How strongly is ¹⁴N–²⁰Ne bound?

Let ρ = r/(3.4 Å) > 0 be the scaled separation in ¹⁴N–²⁰Ne, and u = 1/ρ. At rotational quantum number J, in cm⁻¹,

H = −B d²/dρ² + BJ(J + 1)u² + V, B = 0.1771, V = −22u⁶ − 70.9u⁸ + 42u¹⁰ + 23.9u¹².

B belongs to the reduced mass 8.235 daltons. V was fitted to counterpoise-corrected CCSD(T) energies in a diffuse triple-zeta basis from 3.1 to 7.0 Å (rms error 0.7% of the depth), so its coefficients are not the true long-range constants. The rounded numbers define H, whose continuum starts at 0.

Bound the lowest energy E at J = 0, and find the highest J at which H has a negative eigenvalue. All claims are about this model, not about experiment.

Bounds, including the tabulated min U and any figure marked "at least" or "at most", are rounded outwards (lower ones down, upper ones up). The percentages below come from the printed numbers.

V is lowest at u = 0.9966 (r = 3.412 Å), so E ≥ −27.02. The harmonic quantum there is 27.64. For any W(u), H = B(−d/dρ + W)(d/dρ + W) + U at J = 0, with U = V − 0.1771(W² + u² dW/du), so E ≥ min U. The wall 23.9u¹² keeps U bounded below only if W has degree at most 6, with a top coefficient of at most 11.7 in size. With a constant and one power, the bounds and their slack (the distance to the best upper bound below, −15.13795) are:

W | min U | slack/zero-point energy (11.9)
11.8 − 12u | −25.0 | 83%
11 − 12u² | −23.0 | 66%
10.8 − 13u³ | −21.0 | 49%
10.3 − 13u⁴ | −19.1 | 33%
9.86 − 13u⁵ | −17.3 | 18%
9 − 11.6u⁶ | −16.6 | 12%

The best of these has U ≈ −14.345 + 14.978u⁶ + 12.326u⁷ − 70.900u⁸ + 42.000u¹⁰ + 0.069u¹², with minima −14.35 at u = 0 and −16.58 at u = 0.94. Each row below adds the power for which the search found the highest bound (the time is for its last solution alone):

added | W | min U | slack | time
u⁵ | 9.42 − 1.4u⁵ − 11.56u⁶ | −15.75 | 5.1% | 400 ms
u⁴ | 8.92042 + 8.51975u⁴ − 11.93449u⁵ − 9.32238u⁶ | −15.1424 | 0.037% | 400 ms
u³ | 9.245504 − 5.63434u³ + 20.44282u⁴ − 20.81253u⁵ − 7.05854u⁶ | −15.13871 | 0.0064% | 200 ms

From above, ρ^72 exp(−66.8ρ) has ⟨uⁿ⟩ = 133.6ⁿ(144 − n)!/144!. Its kinetic energy is 5.526 and ⟨V⟩ = −15.592 − 47.441 + 27.321 + 15.570, so E ≤ −14.61. With the same exponential, Ritz's method gives −15.097 with ρ^71 to ρ^74, −15.1370 with ρ^69 to ρ^78 and −15.13795 with ρ^62 to ρ^91. The dissociation energy of ¹⁴N–²⁰Ne thus lies in [15.13795, 15.13871] cm⁻¹, at least 56.0% of the well's depth. The harmonic level, min V plus half the quantum or −13.2, is too high by at least 1.9.

Rotation unbinds the pair once 0.1771J(J + 1) + U/u² ≥ 0 everywhere. With W = 0, V/u² ≥ −28.02, which rules out J ≥ 13. With W = 9.492952u + 1.675704u² − 7.433589u³ + 15.219256u⁴ − 16.161108u⁵ − 8.107649u⁶,

U/u² ≈ −17.641 − 6.228u + 28.447u² − 57.543u³ + 27.831u⁴ + 85.541u⁵ − 149.661u⁶ + 65.772u⁷ + 39.450u⁸ − 46.410u⁹ + 12.259u¹⁰ ≥ −18.183,

and 0.1771·10·11 = 19.481 rules out J ≥ 10. At J = 9, 60 powers of ρ give an energy of at most −1.78. So the last bound rotational level of ¹⁴N–²⁰Ne has J = 9.

Gaps and ratios use the printed bounds unless stated. Intermediate decimals and uncertified values are each rounded from full precision. The final lower bound is that of the W with 5 adjustable terms.